Band bottom of a simple cubic array of dots and antidots with space group P2₁3

A particle in the infinite continuum has H = −∇²/(4π²) + V. The cell is spanned by perpendicular vectors of length 1. With centres in fractional coordinates, V = 1.5 in balls of radius 0.07 centred at (0.05, 0.95, 0.45), (0.45, 0.05, 0.95), (0.55, 0.55, 0.55) and (0.95, 0.45, 0.05); V = −1.5 in balls of radius 0.15 centred at (0, 0, 0), (0, 1/2, 1/2), (1/2, 0, 1/2) and (1/2, 1/2, 0); and V = 0 elsewhere. Bound its least energy E₀.

Bounds are rounded outwards (lower ones down, upper ones up), and each term in a sum's upper bound is rounded up. Percentage widths come from the printed numbers.

The balls fill f = 4×(4π/3)×0.07³ ≈ 0.00574702 and 4×(4π/3)×0.15³ ≈ 0.05654867 of the cell. So ⟨V⟩ ≈ −0.076202, its variance is σ² ≈ 0.13436, and −1.5 ≤ E₀ ≤ −0.0762. Wave vectors are listed in the reciprocal basis, so exp(2πi G·r) is periodic for integers G = (h, j, l), and |G|² = h² + j² + l². The ground state is periodic, and every wave but the constant has kinetic energy t = |G|² ≥ 1. Temple's bound fails, since 1 − 1.5 doesn't exceed ⟨V⟩. Capping all those t at 1 lowers H to 1 + V minus the projector on the constant. So E is a lower bound if 1 + V − E is positive, with harmonic mean at least 1. At E = −0.6334 that mean is 1/(0.00574702/3.1334 + 0.05654867/0.1334 + 0.93770431/1.6334) ≈ 1.00018.

The Fourier coefficients are V(G) = Σ V f F S, where F = 3(sin x − x cos x)/x³ at x = 2π|G| × radius, and S is the mean of exp(−2πi G·r) over the centres. Let w sum |V(G)|² over a set of equivalent G, so that by Parseval the w total σ². Among the first shells, it vanishes for (1, 0, 0). Off the constant, H ≥ t − 1.5, so by the Schur complement any E below −0.5 with Σ w/(t − 1.5 − E) ≤ ⟨V⟩ − E is a lower bound. Try E = −0.5001, with F and w calculated from unrounded values:

G | count | t | x | F | S | w | w/(t − 0.9999) ≤
(1, 1, 0) | 12 | 2 | 0.62, 1.33 | 0.962, 0.833 | −0.294i, 0 | 7.13×10⁻⁵ | 0.00008
(1, 1, 1) | 8 | 3 | 0.76, 1.63 | 0.943, 0.758 | −0.860 − 0.030i, 1 | 0.04063 | 0.02032
(2, 0, 0) | 6 | 4 | 0.88, 1.88 | 0.925, 0.687 | 0.809, 1 | 0.016111 | 0.00538
(2, 1, 0) | 12 | 5 | 0.98, 2.11 | 0.907, 0.621 | 0.182, 0 | 2.42×10⁻⁵ | 0.00001
(2, 0, 1) | 12 | 5 | 0.98, 2.11 | 0.907, 0.621 | 0.559i, 0 | 0.000229 | 0.00006
(2, 1, 1) | 24 | 6 | 1.08, 2.31 | 0.889, 0.559 | −0.173 − 0.238i, 0 | 0.000122 | 0.00003
(2, 2, 0) | 12 | 8 | 1.24, 2.67 | 0.854, 0.448 | 0.655, 1 | 0.01320 | 0.00189

The remaining 0.06397, or 48% of σ², has t ≥ 9 and adds at most 0.00800. The total, 0.03577, is under ⟨V⟩ − E ≥ 0.42389, so E₀ ≥ −0.5001, which beats −0.6334.

Now keep all waves below t = Λ, and write [g] for a function's matrix in them. Schur's bound subtracts ([V²] − [V]²)/(Λ − 1.5 − E) from [V]. Capping the kinetic energy at Λ replaces [V] by [1/(Λ + V − E)]⁻¹ − Λ + E, since a positive g is at least [1/g]⁻¹. Either way, E is a lower bound if t plus that matrix has no eigenvalue below E.

waves | Λ | Ritz (upper) | Schur | capped | width/(⟨V⟩ − E₀) | time
1 | 1 | −0.07 | −0.72 | −0.64 | 2026% | 4 ms
19 | 3 | −0.076 | −0.158 | −0.149 | 259% | 5 ms
57 | 6 | −0.097 | −0.122 | −0.118 | 75% | 11 ms
147 | 11 | −0.1000 | −0.1096 | −0.1086 | 31% | 57 ms
389 | 21 | −0.1040 | −0.1064 | −0.1063 | 8.2% | 0.6 s
1021 | 40 | −0.10434 | −0.10527 | −0.10524 | 3.2% | 11 s

So −0.10524 ≤ E₀ ≤ −0.10434. The table's percentages take ⟨V⟩ − E₀ as 0.028138. From 147 waves on, the width falls about as Λ^−1.7. The Ritz state has kinetic energy 0.036, and 0.42% and 9.8% of its weight in the two sets of balls, which fill 0.57% and 5.7%.

Second-order perturbation theory has Σw/t ≈ 0.00004 + 0.01354 + 0.00403 + 5×10⁻⁶ + 0.00005 + 0.00002 + 0.00165, plus at most 0.00711. Its energy, in [−0.1027, −0.0955], is provably too high.

At other strengths:

V scaled by | ⟨V⟩ | capped, one wave | E₀ from 389 waves
−1 | 0.0762 | −0.5159 | [0.0568, 0.0584]
0.25 | −0.0191 | −0.0309 | [−0.02061, −0.02049]
1 | −0.0762 | −0.6334 | [−0.1063, −0.1040]
4 | −0.3048 | −5.0670 | [−1.460, −1.363]